The second heavy-hole miniband of a Ge/SiGe superlattice with three layers in 7 nm

At zero in-plane momentum, a heavy hole's envelope u(z) has H = −(d/dz) p (d/dz) + V, with p = (38.1/m) meV nm² for a relative mass m. These model layers repeat without end:

layer | material | d (nm) | V (meV) | m
1 | Si0.3Ge0.7 | 2 | 210 | 0.22
2 | Ge | 4 | 0 | 0.2
3 | Si0.15Ge0.85 | 1 | 100 | 0.21

Enclose miniband 2 for all Bloch vectors, in meV.

All bounds are rounded outwards (lower ones down, upper ones up). Widths, gaps and percentages come from the printed bounds.

A free (Neumann) cut lets u jump, so it can only lower the levels. A hard (Dirichlet) one forces u = 0, and can only raise them. Neither leaves any dependence on the Bloch vector. Cutting all three interfaces leaves boxes with levels V + p(jπ/d)², from j = 0 if free and j = 1 if hard. Here p ≈ 173.182, 190.50, 181.43 and pπ²/d² ≈ 427.31, 117.51, 1790.6. Rounded outwards, the free levels start 0, 100, 117 and the hard ones 118, 471, 638.

Each level is certified by a count. A layer's solution with end values u and w gives ⟨H − E⟩ = a(u² + w²) − 2buw, where q = √(|E − V|/p), a = pq cot qd and b = pq/sin qd (hyperbolic if E < V). Adding these forms gives an exact Schur complement, a cyclic matrix in which neighbouring interfaces couple by −b (the last by +b if u is antiperiodic). So the levels below E number Σ ⌊qd/π⌋, over layers with E > V, plus that matrix's negative pivots (Wittrick–Williams).

By Floquet theory the bottom of miniband 2 is the second antiperiodic level. At E = 146.1, with p and q unrounded in the later columns:

layer | E − V | q | qd | a | b
1 | −63.9 | 0.6074 | 1.215 | 125.513 | 68.463
2 | 146.1 | 0.8757 | 3.503 | 441.363 | −471.840
3 | 46.1 | 0.5041 | 0.504 | 165.795 | 189.346

From the interface before layer 1, the diagonal is 291.308, 566.876, 607.158 and the corner entry 189.346. These rounded entries have pivots 291, 551, 0.038, of the same signs as the exact ones, so the count is 1 + 0 = 1 and the bottom is above 146.1.

The top of miniband 2 is the second periodic level. At E = 193.4:

layer | E − V | q | qd | a | b
1 | −16.6 | 0.3096 | 0.619 | 97.38 | 81.30
2 | 193.4 | 1.0076 | 4.030 | 155.87 | −247.26
3 | 93.4 | 0.7175 | 0.717 | 149.17 | 197.98

From the interface before layer 1, the diagonal is 246.55, 253.25, 305.04 and the corner entry −197.98. These rounded entries have pivots 247, 226, −0.18, of the same signs as the exact ones, so the count is 1 + 1 = 2 and the top is below 193.4.

Bisecting on the same count gives the levels for each choice of cut:

cut at | bottom ≥ | top ≤ | excess over the last row's width | time
every interface | 100 | 471 | 685% | –
middle of layer 1 only | 146.00 | 194.21 | 2.0% | 53 ms on average
middle of layer 2 only | 52 | 202 | 217% | –
middle of layer 3 only | 143.5 | 230.6 | 84% | –
no cut | 146.10 | 193.35 | – | 37 ms

With no cut, the bottom is also at most 146.11 and the top at least 193.34, so the width lies in [47.23, 47.25]. Miniband 1 ends in [50.19, 50.20], so the gap below lies in [95.90, 95.92]. Miniband 3 starts in [269.55, 269.56], so the gap above lies in [76.20, 76.22].